Moment hierarchy for a compass-type model on the bond-decorated kagome lattice, K = (1, 1)

Spins 1/2 with Pauli matrices σ = (X, Y, Z) sit on the infinite kagome lattice with an extra site on every bond. Its 2D cell has nine sites (A1 to A3, B1 to B6), and B5(−1,1) is B5 shifted by (−1,1) cells. Each cell's twelve bonds form two symmetry classes:
class 1, K₁ = 1: x-bonds A1–B2, A2–B4, A3–B6; y-bonds A1–B1, A2–B3, A3–B5 (making three-site paths)
class 2, K₂ = 1: z-bonds A1–B5(−1,1), A1–B6, A2–B1(0,−1), A2–B2, A3–B3(1,0), A3–B4 (making three-site paths)
H = Σ K σᵞᵢσᵞⱼ counts each bond once. Here γ is the bond's own axis. Bound the ground-state energy per site, e.

Bounds and proved ranges are rounded outwards (lower ends down, upper ends up). Gaps and percentages come from the printed numbers.

Let k₁, k₂ be the means of ⟨σᵞσᵞ⟩ over each class. Then e = (2/3)k₁ + (2/3)k₂. A symmetry that permutes the bonds' axes permutes X, Y and Z with them, by a rotation that includes time reversal if the permutation is odd. Squares give a first bound. Products are symmetrized, so that anticommuting strings cancel, and a string outside H is bounded by ±1.
Call A1 site 0 and B2, B1, B6, B5(−1,1) sites 1 to 4, with T₁ = X₀X₁+Y₀Y₂ and T₂ = Z₀Z₃+Z₀Z₄. For V = 2.4 + T₁ + T₂,
  0 ≤ V² = 5.76 + 4.8 T₁ + 4.8 T₂ + T₁² + 2T₁T₂ + T₂².
On average T₁ = 2k₁, T₂ = 2k₂, T₁² = 2, T₁T₂ = 0 and T₂² ≤ 4, so 9.6 k₁ + 9.6 k₂ ≥ −11.76.
Multiplying by 5/72 gives e ≥ −0.8167.

Any state bounds e from above. These repeat a unit along the given cell vectors, perhaps with commuting or disjoint gates on top, so that interval arithmetic can evaluate them on the infinite lattice.
optimized unit | repeated by | e ≤
nine unentangled spins | (1,0) (0,1) | −0.6666
nine spins with 12 commuting gates exp(−iθSᶻSᶻ), one a bond, in local axes | (1,0) (0,1) | −0.7747
one 16-site and one 11-site cluster | (1,1) (1,−2) | −0.7521
one 16-site and one 11-site cluster joined by six 4-site gates | (1,1) (1,−2) | −0.7768

The matrix ⟨P†Q⟩ over any list of operators is positive semidefinite in every state. A ground state averaged over symmetries keeps its energy, so entries can be equated under translations and 6 point operations, and many vanish or coincide by spin symmetries and time reversal. Optimizing over the remaining entries, or moments, is a semidefinite program, whose dual certificate is verified in interval arithmetic. Lists are centred on A1 and B1, with 1 included, and reach is the sum of an operator's sites' distances from the centre, in bonds. For example, with A1, B2, B1, B6 as sites 0 to 3, the matrix's real part includes
P \ Q | X₀ | X₁ | iY₀Z₃ | iZ₀Y₂
X₀ | 1 | k₁ | −k₂ | k₁
X₁ | k₁ | 1 | 0 | 0
iY₀Z₃ | −k₂ | 0 | 1 | 0
iZ₀Y₂ | k₁ | 0 | 0 | 1

rung | operators added (how many at each centre) | moments | e ≥ | relative gap to −0.7768 | uncertified k₁, k₂ | seconds
1 | X, Y, Z to reach 1 (15+9); H's own bond strings to reach 1 (4+2) | 3 | −0.8165 | 5.1% | −0.41, −0.82 | <0.1
2 | X, Y, Z to reach 8 (327+321); H's own bond strings to reach 15 (128+128) | 553 | −0.8165 | 5.1% | −0.41, −0.82 | 0.9
3 | other Pauli strings on bonds to reach 15 (1024+1024) | 559 | −0.8039 | 3.5% | −0.39, −0.82 | 1
4 | products of spins two steps apart to reach 14 (2052+1854) | 837 | −0.7998 | 3.0% | −0.39, −0.81 | 2
5 | three-spin products to reach 13 (1944+1647) | 1334 | −0.7809 | 0.53% | −0.35, −0.82 | 7
6 | three-spin products to reach 23 (6156+6615) | 2446 | −0.7808 | 0.51% | −0.35, −0.83 | 38
Three-spin products live on connected triples.

Starting from rung 5's −0.7809, each group of operators is either dropped or extended by one shell:
operators | e ≥ if dropped | next reach (how many) | moments | e ≥ if extended
X, Y, Z | −0.7809 | not run | – | –
H's own bond strings | −0.7833 | not run | – | –
other Pauli strings on bonds | −0.7809 | not run | – | –
products of spins two steps apart | −0.7814 | not run | – | –
three-spin products | −0.7998 | 14 (2592+1647) | 1433 | −0.7809
Dropping three-spin products costs most, 0.0189 or 461% of that rung's gap. Adding other Pauli strings on bonds gained 0.0126 at first, but none of that is lost by dropping them now.

Rung 6 raises the −0.8167 worked out above to −0.7808, with a separate certificate that isn't printed. So −0.7808 ≤ e ≤ −0.7768, which is 0.1102 to 0.1142 below the unentangled state's −0.6666. Diagonalizing 9 sites with periods (1,0) (0,1) gives an uncertified −0.7775. Minimizing and maximizing a mean under rung 5 and e ≤ −0.7768 bounds it too.
symmetry-averaged mean | rung 6, uncertified | best trial state | proved range
k₁ | −0.346 | −0.327 | −0.410 to −0.281
k₂ | −0.825 | −0.838 | −0.884 to −0.755

At other values of K₂, rung 5 and a state with commuting gates, its repeating unit and angles chosen afresh for each row, give these bounds, beside the rung's uncertified means:
K₂ | e ≥ | e ≤ | relative gap | k₁ | k₂
0.25 | −0.4906 | −0.4814 | 1.9% | −0.68 | −0.23
0.5 | −0.5512 | −0.5127 | 7.5% | −0.58 | −0.49
0.75 | −0.6524 | −0.6411 | 1.8% | −0.45 | −0.70
1.25 | −0.9242 | −0.9206 | 0.39% | −0.28 | −0.89
1.5 | −1.0753 | −1.0731 | 0.21% | −0.23 | −0.92
2 | −1.3895 | −1.3885 | 0.072% | −0.17 | −0.96